A particle in a floor plan of 16 rectangles

· · A · ·
B C D · ·
E F G H I
J K L M N
· O P · ·

The columns are 3, 4, 2, 1 and 2 wide, and the rows, from the top, 1, 2, 2, 3 and 2 high. Bound the lowest eigenvalue λ of the continuum −∇² in the lettered region, with ψ = 0 on its walls. Where is the coarse lower bound's slack?

Bounds are rounded outwards (lower ones down, upper ones up). Gaps come from the printed bounds.

Enlarging the region lowers λ, so the enclosing 12×10 box gives λ ≥ π²(1/144 + 1/100) ≥ 0.1672. Rounding it into a disc of the same area 92 also lowers it (Faber–Krahn), so λ ≥ 2.4048²π/92 ≥ 0.1974. Along a wall-to-wall chord of length ℓ, the kinetic energy is at least π²/ℓ² per unit probability. Summed over the axis-parallel chords through a point, 1/ℓ² is 1/144 + 1/100 = 61/3600 in G and L; 1/144 + 1/81 = 25/1296 in F and K; 1/100 + 1/81 = 181/8100 in D; 1/81 + 1/81 = 2/81 in C; 1/144 + 1/49 = 193/7056 in E and J; 1/81 + 1/49 = 130/3969 in B; and no less in A, H, I, M, N, O and P. So λ ≥ 61π²/3600 ≥ 0.1672.

The inscribed 9×7 rectangle BCDEFGJKL gives λ ≤ 130π²/3969 ≤ 0.3233. A better trial state mixes the normalized ground states of three rectangles, each extended by zero: u₁ on BCDEFGJKL (9×7, level 0.3233), u₂ on CDFGKLOP (6×9, level 0.3961) and u₃ on EFGHIJKLMN (12×5, level 0.4634). Where they overlap, (∫uᵢuⱼ, ∫∇uᵢ·∇uⱼ) is (0.740, 0.181) for u₁u₂; (0.765, 0.207) for u₁u₃; (0.748, 0.143) for u₂u₃. These are rounded to the safe side, and ψ = 5u₁ + 3u₂ + 2u₃ has ∫ψ² ≥ 84.476 and ∫|∇ψ|² ≤ 24.787, so λ ≤ 0.2935.

Hersch's method gives each shared edge its own number p, and adds p∫ψ² over that edge to the energy on one side and −p∫ψ² on the other, which changes nothing in total. Each rectangle then separates into intervals with these Robin coefficients at their ends (∞ at walls), and λ is at least the lowest rectangle's level. The table gives each interval's two coefficients and its ground state, with rounded constants and coordinates measured within the rectangle, and adds up the exact levels, each rounded down.

rectangle | x ends: ground state | y ends: ground state | level ≥
A | (∞, ∞): sin(πx/2) | (−1.65, ∞): sinh(1.49(1−y)) | 2.467 − 2.223 = 0.244
B | (∞, −0.24): sin(0.297x) | (−0.4, ∞): sin(0.380(2−y)) | 0.088 + 0.144 = 0.232
C | (0.24, 0.13): cos(0.283x − 0.70) | (−0.39, ∞): sin(0.397(2−y)) | 0.080 + 0.157 = 0.237
D | (−0.13, ∞): sin(0.693(2−x)) | (−0.58, 1.65): sinh(0.503(2−y) + 0.31) | 0.479 − 0.253 = 0.226
E | (∞, −0.26): sin(0.265x) | (0, 0.4): cos(0.396y) | 0.070 + 0.156 = 0.226
F | (0.26, 0.17): cos(0.304x − 0.71) | (−0.03, 0.39): cos(0.367y + 0.082) | 0.092 + 0.134 = 0.226
G | (−0.17, 0.53): sin(0.269(2−x) + 0.47) | (−0.07, 0.58): cos(0.398y + 0.17) | 0.072 + 0.158 = 0.230
H | (−0.53, 0.62): sinh(0.481(1−x) + 1.0) | (−0.14, ∞): sin(0.685(2−y)) | −0.232 + 0.468 = 0.236
I | (−0.62, ∞): sinh(0.435(2−x)) | (−0.18, ∞): sin(0.650(2−y)) | −0.189 + 0.423 = 0.234
J | (∞, −0.38): sinh(0.219x) | (∞, 0): sin(πy/6) | −0.048 + 0.274 = 0.226
K | (0.38, 0.14): cos(0.320x − 0.87) | (0.51, 0.03): cos(0.351y − 0.97) | 0.102 + 0.123 = 0.225
L | (−0.14, 0.46): sin(0.280(2−x) + 0.55) | (0.59, 0.07): sin(0.389y + 0.58) | 0.078 + 0.151 = 0.229
M | (−0.46, 0.6): sinh(0.361(1−x) + 0.69) | (∞, 0.14): sin(0.600y) | −0.130 + 0.360 = 0.230
N | (−0.6, ∞): sinh(0.395(2−x)) | (∞, 0.18): sin(0.618y) | −0.157 + 0.382 = 0.225
O | (∞, 0.22): sin(0.497x) | (∞, −0.51): sinh(0.123y) | 0.246 − 0.016 = 0.230
P | (−0.22, ∞): sin(0.613(2−x)) | (∞, −0.59): sinh(0.374y) | 0.375 − 0.140 = 0.235

Hence λ ≥ 0.225, set by K and N. Subdividing tightens this. Each row below uses the optimal p on its grid for the lower bound, and Rayleigh–Ritz with piecewise biquadratic functions for the upper one. Graded parts grow as 1:3:5:… from both ends.

parts per side | numbers p | functions | lower | upper | gap/upper | time
1 | 22 | 45 | 0.228 | 0.243 | 6.2% | 8 ms
2 equal | 108 | 217 | 0.2332 | 0.2411 | 3.3% | 20 ms
4 equal | 472 | 945 | 0.2366 | 0.2405 | 1.6% | 50 ms
8 equal | 1968 | 3937 | 0.2384 | 0.2402 | 0.75% | 0.2 s
8 graded | 1968 | 3937 | 0.23913 | 0.23999 | 0.36% | 0.2 s
16 graded | 8032 | 16065 | 0.23971 | 0.23997 | 0.11% | 0.9 s

The certificate's 0.225 closes 65% of the gap between Faber–Krahn's 0.1974 and the upper bound 0.23997.

With undivided rectangles, the best p makes all 16 levels equal, and their Lagrange multipliers act as probabilities. On the best trial state the 16 inequalities have a total slack of 0.23997 − 0.228 ≈ 0.012. The shares, uncertified, are:

rectangle | multiplier | trial probability | slack
K | 34.7% | 34.8% | 34.6%
F | 23.8% | 25.4% | 1.0%
L | 11.5% | 10.9% | 19.3%
G | 6.6% | 6.5% | 19.1%
C | 5.1% | 5.4% | 0.8%
E | 4.4% | 4.4% | 0.3%
J | 4.1% | 4.0% | 4.9%
O | 3.2% | 2.8% | 6.2%
M | 1.8% | 1.5% | 3.2%
B | 1.0% | 1.0% | <0.1%
D | 1.1% | 1.0% | 4.9%
H | 0.9% | 0.8% | 2.7%
P | 0.9% | 0.7% | 2.4%
N | 0.6% | 0.5% | 0.1%
the other two together | 0.3% | 0.3% | 0.5%